Frustrating spins 1/2 on a centred wheel with 12 spokes

All 13 sites have spin s = 1/2. H = Σ J Sᵢ·Sⱼ over 24 bonds:
J = 2 on 1–12, 3–4, 4–5, 7–8, 8–9, 11–12
J = 1 on 1–13, 2–13, 3–13, 5–13, 6–13, 7–13, 9–13, 10–13, 11–13
J = x on 1–2, 2–3, 4–13, 5–6, 6–7, 8–13, 9–10, 10–11, 12–13
As x rises from 0, bound the first point x* at which the ground state's total spin changes.

Bounds are rounded outwards (lower ones down, upper ones up), and the intercepts and slopes of the states' lines are rounded up. Percentages come from the printed bounds.

Write H = A + xB. For x ≤ 0, Lieb–Mattis applies to the sublattices {1,2,3,5,6,7,9,10,11} and {4,8,12,13}, of spins 9×1/2 = 9/2 and 4×1/2 = 2, so S = 5/2. Let E be the lowest energy with S = 5/2, and F that of the other 6 sectors. Certified diagonalization (0.2 s) gives, at x = 0:
S | multiplets | energy ≥ | slope ⟨B⟩ ≤
1/2 | 429 | −7.473 | −0.066
3/2 | 572 | −7.943 | 0.865
5/2 | 429 | −8.408 | 1.576
7/2 | 208 | −5.806 | 1.728
9/2 | 65 | −2.928 | 1.651
11/2 | 12 | 0.092 | 1.266
The one sector left out has energy ≥ 5.249.

Split B into solvable pieces, with S(…) summing spins:
  S₁₃·S(4,8,12) ≥ −(1/2)×(3/2 + 1) = −1.25
  S₂·S(1,3) ≥ −(1/2)×(1 + 1) = −1; likewise S₆·S(5,7) and S₁₀·S(9,11)
So B ≥ −1.25 − 3×1 = −4.25. By Weyl, F ≥ −7.943 − 4.25x while E's state at x = 0 gives E ≤ −8.407 + 1.576x, so x* ≥ 0.464/5.826 ≥ 0.0796.

E and F are concave, so they lie above their chords and below their states' lines ⟨A⟩ + x⟨B⟩. The spin holds while one of E's lines is under F's chords, and has changed once one of F's lines is under E's chords. A coarse scan first finds the spin changed at x = 0.5, so start there.
x = 0.5: E ≥ −7.692 with line −8.321 + 1.262x, and F ≥ −7.911 (S = 1/2) with line −7.214 − 1.391x.
  −8.321 + 1.262x minus F's chord is −0.378 at 0 and 0.221 at 0.5, so x* ≥ 0.5×0.378/0.599 ≥ 0.31.
  −7.214 − 1.391x minus E's chord is 1.194 at 0 and −0.2175 at 0.5, so x* ≤ 0.5×1.194/1.4115 ≤ 0.43.
x = 0.4: E ≥ −7.822 with line −8.357 + 1.34x, and F ≥ −7.845 (S = 3/2) with line −7.792 − 0.129x.
  −8.357 + 1.34x minus F's chord is −0.414 at 0 and 0.024 at 0.4, so x* ≥ 0.4×0.414/0.438 ≥ 0.3780.
  −7.792 − 0.129x minus E's chord is 0.616 at 0 and −0.0216 at 0.4, so x* ≤ 0.4×0.616/0.6376 ≤ 0.3865.
x = 0.38: E ≥ −7.8484 with line −8.3629 + 1.3541x, and F ≥ −7.8419 (S = 3/2) with line −7.7994 − 0.1115x.
  [0, 0.38] is safe: at worst, at 0.38, −7.848 < −7.842.
  −8.3629 + 1.3541x minus F's chord is −0.006442 at 0.38 and 0.02374 at 0.4, so x* ≥ 0.38 + 0.02×0.006442/0.030182 ≥ 0.3842.
  −7.7994 − 0.1115x minus E's chord is 0.00663 at 0.38 and −0.022 at 0.4, so x* ≤ 0.38 + 0.02×0.00663/0.02863 ≤ 0.3847.

So 0.3842 ≤ x* ≤ 0.3847. The width is 0.13% of the lower end, and Weyl's bound reached 21% of that end. To first order in x, S = 1/2 would cross at (−7.473 + 8.408)/(1.576 + 0.066) ≈ 0.569. Classical spins start to cant near 0.312. Further diagonalization finds a ground state with S = 3/2 at x = 0.386; S = 1/2 at x = 0.5, 1, 1.5, 2, 3, 5 and 10.